Sums of squares for a spin-½ chain with XZX, ZZZ and Z terms

Each site n ∈ ℤ has a spin ½, with Pauli matrices Xₙ, Yₙ, Zₙ, and

H = Σₙ [−XₙZₙ₊₁Xₙ₊₂ + ZₙZₙ₊₁Zₙ₊₂ − 0.5 Zₙ].

Bound the ground-state energy per site, e, by writing H as a constant plus squares.

Bounds are rounded outwards (lower ones down, upper ones up), but values after ≈ are rounded to the nearest. Gaps come from the printed numbers.

Term by term, e ≥ −2.5. Anticommuting terms do better: (−X₁Z₂X₃ + Z₂Z₃Z₄)² = 2, which leaves −0.5Z₁, so e ≥ −0.5 − √2 ≥ −1.915.

A square A†A has a nonnegative mean, and a Pauli string's lies in [−1, 1]. Write ≃ for equality once summed over translates.
A = 1 − 7Z₂ − 5Z₁Z₃ + 5iY₂Z₃X₄ has A†A = 100 − 14Z₂ − 10Z₁Z₃ + 70Z₁Z₂Z₃ − 70X₂Z₃X₄ ≃ 100 − 14Z₁ − 10Z₁Z₃ − 70X₁Z₂X₃ + 70Z₁Z₂Z₃.
B = 1 − Z₁ − Z₃ + Z₁Z₃ has B†B = 4 − 4Z₁ − 4Z₃ + 4Z₁Z₃ ≃ 4 − 8Z₁ + 4Z₁Z₃.
The summand of H is then ≃ (1/70) A†A + (1/28) B†B − 11/7 − (1/70) Z₁, so e ≥ −11/7 − 1/70 = −111/70 ≈ −1.5857.

A better choice:
C = 9 − X₁X₃ − Y₁Y₃ − 3X₁Z₂X₃ − 3X₂Z₃X₄ + 2Z₂Z₃Z₄ + 5Z₃Z₄Z₅ has C†C = 130 + 6Z₂ − 18X₁X₃ − 18Y₁Y₃ − 2Z₁Z₃ + 12Y₂Y₄ + 20Z₂Z₅ − 54X₁Z₂X₃ − 6Z₁Z₂Z₃ − 54X₂Z₃X₄ + 36Z₂Z₃Z₄ + 90Z₃Z₄Z₅ + 18X₁Y₂Y₃X₄ ≃ 130 + 6Z₁ − 18X₁X₃ − 6Y₁Y₃ − 2Z₁Z₃ + 20Z₁Z₄ − 108X₁Z₂X₃ + 120Z₁Z₂Z₃ + 18X₁Y₂Y₃X₄.
D = 1 + Z₂ − 3Z₃ + 2X₁X₃ + Y₁Y₃ − 12X₁Z₂X₃ − 12Z₁Z₂Z₃ + 11X₂Z₃X₄ + 12Z₂Z₃Z₄ has D†D = 569 − 46Z₂ − 6Z₃ + 72Z₁Z₂ − 6Z₂Z₃ + 24Z₃Z₄ − 20X₁X₃ − 286Y₁Y₃ − 28Z₁Z₃ − 66X₂X₄ − 264Y₂Y₄ − 72Z₂Z₄ − 288Z₁Z₄ + 4X₁Z₂X₃ + 50Y₁Z₂Y₃ + 22X₂Z₃X₄ + 24Z₂Z₃Z₄ − 264X₁Y₂Y₃X₄ ≃ 569 − 52Z₁ + 90Z₁Z₂ − 86X₁X₃ − 550Y₁Y₃ − 100Z₁Z₃ − 288Z₁Z₄ + 26X₁Z₂X₃ + 50Y₁Z₂Y₃ + 24Z₁Z₂Z₃ − 264X₁Y₂Y₃X₄.
E = 7 − 3Z₁ − 2Z₂ − 3Z₃ + 2X₁X₃ + 4Y₁Y₃ + 2Z₁Z₃ − 6X₁Z₂X₃ + 3Z₁Z₂Z₃ has E†E = 140 − 54Z₁ − 40Z₂ − 54Z₃ − 6Z₁Z₂ − 6Z₂Z₃ + 36X₁X₃ + 84Y₁Y₃ + 18Z₁Z₃ − 116X₁Z₂X₃ − 4Y₁Z₂Y₃ + 82Z₁Z₂Z₃ ≃ 140 − 148Z₁ − 12Z₁Z₂ + 36X₁X₃ + 84Y₁Y₃ + 18Z₁Z₃ − 116X₁Z₂X₃ − 4Y₁Z₂Y₃ + 82Z₁Z₂Z₃.
F = 4 − Z₁ − 2Z₂ − Z₃ + X₁X₃ + Y₁Y₃ − 3X₁Z₂X₃ + 2Z₂Z₃Z₄ has F†F = 37 − 8Z₁ − 22Z₂ − 8Z₃ + 4Z₁Z₂ + 4Z₂Z₃ − 8Z₃Z₄ + 20X₁X₃ + 8Y₁Y₃ − 4Z₂Z₄ − 28X₁Z₂X₃ − 4Y₁Z₂Y₃ + 6Z₁Z₂Z₃ + 16Z₂Z₃Z₄ − 4Z₁Z₂Z₃Z₄ ≃ 37 − 38Z₁ + 20X₁X₃ + 8Y₁Y₃ − 4Z₁Z₃ − 28X₁Z₂X₃ − 4Y₁Z₂Y₃ + 22Z₁Z₂Z₃ − 4Z₁Z₂Z₃Z₄.
The summand of H is then ≃ 0.0057 C†C + 0.0004 D†D + 0.003 E†E + 0.0015 F†F − 1.4441 − 0.0124 Z₁ − 0.001 X₁X₃ − 0.0098 Y₁Y₃ + 0.0034 Z₁Z₃ + 0.0012 Z₁Z₄ − 0.0048 X₁Z₂X₃ − 0.002 Y₁Z₂Y₃ + 0.0274 Z₁Z₂Z₃ + 0.003 X₁Y₂Y₃X₄ + 0.006 Z₁Z₂Z₃Z₄, so e ≥ −1.5151, after subtracting the sizes of the leftover strings.

Matrix-product states of bond dimension χ give e ≤ −1.225 (χ = 2), −1.289 (χ = 4) and −1.292 (χ = 8 to 32). From its unrounded means, the best has ⟨C†C⟩ = 15.6, ⟨D†D⟩ = 147, ⟨E†E⟩ = 10 and ⟨F†F⟩ = 4.2. With their weights these contribute 0.089 + 0.059 + 0.030 + 0.006 = 0.184 to its excess of about 0.223 over −1.5151, and the leftover strings the rest. The best product state found has −1.167, which puts the correlation energy at about 0.125. Gaps to −1.292 below are fractions of that.

A semidefinite program finds the best squares built from all strings, of limited length, in a window of sites, with leftover terms of H bounded by their size:

most factors | most sites spanned | window | strings | e ≥ | gap | time
1 | 1 | 4 | 13 | −2.5 | 966% | 0.02 s
1 | 1 | 12 | 37 | −2.5 | 966% | 0.02 s
2 | 2 | 4 | 40 | −1.582 | 232% | 0.03 s
2 | 2 | 10 | 112 | −1.552 | 208% | 0.07 s
2 | 3 | 6 | 100 | −1.442 | 120% | 0.06 s
3 | 3 | 4 | 112 | −1.547 | 204% | 0.04 s
3 | 3 | 6 | 208 | −1.438 | 117% | 0.2 s
2 | 3 | 10 | 184 | −1.417 | 100% | 0.2 s
3 | 3 | 8 | 304 | −1.370 | 62% | 0.7 s
3 | 3 | 12 | 496 | −1.350 | 46% | 5 s
3 | 4 | 6 | 397 | −1.438 | 117% | 0.6 s
4 | 4 | 6 | 640 | −1.438 | 117% | 2 s

So −1.350 ≤ e ≤ −1.292. The lower bound comes from the row (3, 3, 12), by a separate certificate that is not printed. The row (2, 3, 10) falls from −1.417 to −1.438 when the squares may not use ZₙZₙ₊₁ anywhere, −1.438 without Zₙ, −1.435 without XₙXₙ₊₂, −1.426 without Xₙ, −1.422 without YₙZₙ₊₁, −1.422 without ZₙYₙ₊₁, −1.422 without XₙZₙ₊₁ and −1.422 without ZₙXₙ₊₁. Other strings, which it uses no more than these, were not tested.

uncertified mean | best row's optimum | trial state
XₙZₙ₊₁Xₙ₊₂ | 0.440 | 0.278
ZₙZₙ₊₁Zₙ₊₂ | −0.758 | −0.857
Zₙ | 0.302 | 0.315
ZₙZₙ₊₁ | −0.237 | −0.279
XₙXₙ₊₂ | 0.167 | 0.106
YₙYₙ₊₂ | 0.273 | 0.215
ZₙZₙ₊₂ | −0.266 | −0.311
ZₙZₙ₊₃ | 0.730 | 0.852
YₙZₙ₊₁Yₙ₊₂ | 0.150 | 0.110